Replacing an exponential by a rational function for an exponential well in two dimensions

(a) A particle in two dimensions has H = −∇² + V with V = −1/r − 40e^(−r) (ħ²/2m = 1). E₀ is its lowest energy with angular momentum ℓ = 1. Enclose E₀ using only rational arithmetic for the lower bound.
(b) As in (a), with V = −2/r − 40e^(−r).
(c) As in (a), with V = −4/r − 40e^(−r).

Bounds are rounded outwards (lower ones down, upper ones up). Gaps and percentages come from the rounded numbers as printed.

(a) Writing ψ = re^(iθ)f(r) makes f a radial function in 4 dimensions, with ∇²f = f″ + 3f′/r and weight r³.

For real W(r), integrating ‖f′ + Wf‖² by parts gives H = A†A + U, with A = d/dr + W and U = V + div W − W², where div W = W′ + 3W/r (it is enough to treat f that vanish near r = 0). As A†A ≥ 0, E₀ ≥ inf U, and a number lies under U if the difference can be written with no negative term. Cutting the series of e^r makes the well deeper, so V may be replaced by a rational function under it.

With V ≥ −1/r − 40/(1 + r) and W = (4r + 1)/(r + 1),
  div W − W² = −(16r³ − 4r² − 17r − 3)/(r(r + 1)²)
  r(r + 1)²(U + 97/5) = 17r³/5 + 9r²/5 − 28r/5 + 2 = (r − 2/3)²(17r/5 + 1/3) + 6(r − 5/9)² ≥ 0
so E₀ ≥ −97/5 = −19.4.

With V ≥ −1/r − 40/(1 + r + r²/2) and W = 2(21r + 1)/(3(r² + 2r + 2)),
  div W − W² = −2(756r³ − 297r² − 514r − 18)/(9r(r² + 2r + 2)²)
  (r² + 2r + 2)²(U + 50/3) = 50r⁴/3 + 197r³/3 − 356r²/3 + 94r/3 + 116/9 = (r − 4/5)²(50r²/3 + 277r/3 + 92/5) + 42r/25 + 1252/1125 ≥ 0
so E₀ ≥ −50/3 > −16.67.

Upper bound. With the true V, f = e^(−ar) has ⟨H⟩ = a² − 2a/3 − 40(2a/(2a + 1))⁴, least near a = 2.69. For a = 5/2, E₀ ≤ 25/4 − 5/3 − 40(5/6)⁴ = −4765/324 < −14.70.

So −16.67 ≤ E₀ ≤ −14.70, a gap of 27% of the kinetic energy (7.31). Numerically (uncertified) E₀ ≈ −15.188. On the same scale the lower bounds −19.40 and −16.67 miss it by 58% and 20%, and the upper by 6.7%.

(b) With V ≥ −2/r − 40/(1 + r) and W = (9r + 2)/(2(r + 1)),
  div W − W² = −(81r³ − 18r² − 76r − 12)/(4r(r + 1)²)
  r(r + 1)²(U + 21) = 3r³/4 + 9r²/2 − 4r + 1 = 4(r − 1/2)² + 3r³/4 + r²/2 ≥ 0
so E₀ ≥ −21.

With V ≥ −2/r − 40/(1 + r + r²/2) and W = 2(21r + 2)/(3(r² + 2r + 2)),
  div W − W² = −8(189r³ − 54r² − 130r − 9)/(9r(r² + 2r + 2)²)
  (r² + 2r + 2)²(U + 147/8) = 147r⁴/8 + 143r³/2 − 109r² + 19r + 235/18 = r(r − 2/3)²(147r/8 + 96) + (65/6)(r − 71/65)² + 76/585 ≥ 0
so E₀ ≥ −147/8 > −18.38.

Upper bound. With the true V, f = e^(−ar) has ⟨H⟩ = a² − 4a/3 − 40(2a/(2a + 1))⁴, least near a = 2.86. For a = 3, E₀ ≤ 9 − 4 − 40(6/7)⁴ = −39835/2401 < −16.59.

So −18.38 ≤ E₀ ≤ −16.59, a gap of 22% of the kinetic energy (8.19). Numerically (uncertified) E₀ ≈ −17.007. On the same scale the lower bounds −21.00 and −18.38 miss it by 49% and 17%, and the upper by 5.1%.

(c) With V ≥ −4/r − 40/(1 + r) and W = (9r + 4)/(2(r + 1)),
  div W − W² = −3(27r³ + 6r² − 24r − 8)/(4r(r + 1)²)
  r(r + 1)²(U + 99/4) = 9r³/2 + r² − 21r/4 + 2 = (9/2)r(r − 2/3)² + 7(r − 29/56)² + 55/448 ≥ 0
so E₀ ≥ −99/4 = −24.75.

With V ≥ −4/r − 40/(1 + r + r²/2) and W = 2(21r + 4)/(3(r² + 2r + 2)),
  div W − W² = −4(378r³ − 27r² − 260r − 36)/(9r(r² + 2r + 2)²)
  (r² + 2r + 2)²(U + 111/5) = 111r⁴/5 + 424r³/5 − 432r²/5 − 12r/5 + 556/45 = (r − 7/12)²(111r²/5 + 1107r/10 + 8447/240) + 143r/144 + 2621/6912 ≥ 0
so E₀ ≥ −111/5 = −22.2.

Upper bound. With the true V, f = e^(−ar) has ⟨H⟩ = a² − 8a/3 − 40(2a/(2a + 1))⁴, least near a = 3.21. For a = 3, E₀ ≤ 9 − 8 − 40(6/7)⁴ = −49439/2401 < −20.59.

So −22.20 ≤ E₀ ≤ −20.59, a gap of 16% of the kinetic energy (10.3). Numerically (uncertified) E₀ ≈ −20.990. On the same scale the lower bounds −24.75 and −22.20 miss it by 37% and 12%, and the upper by 3.9%.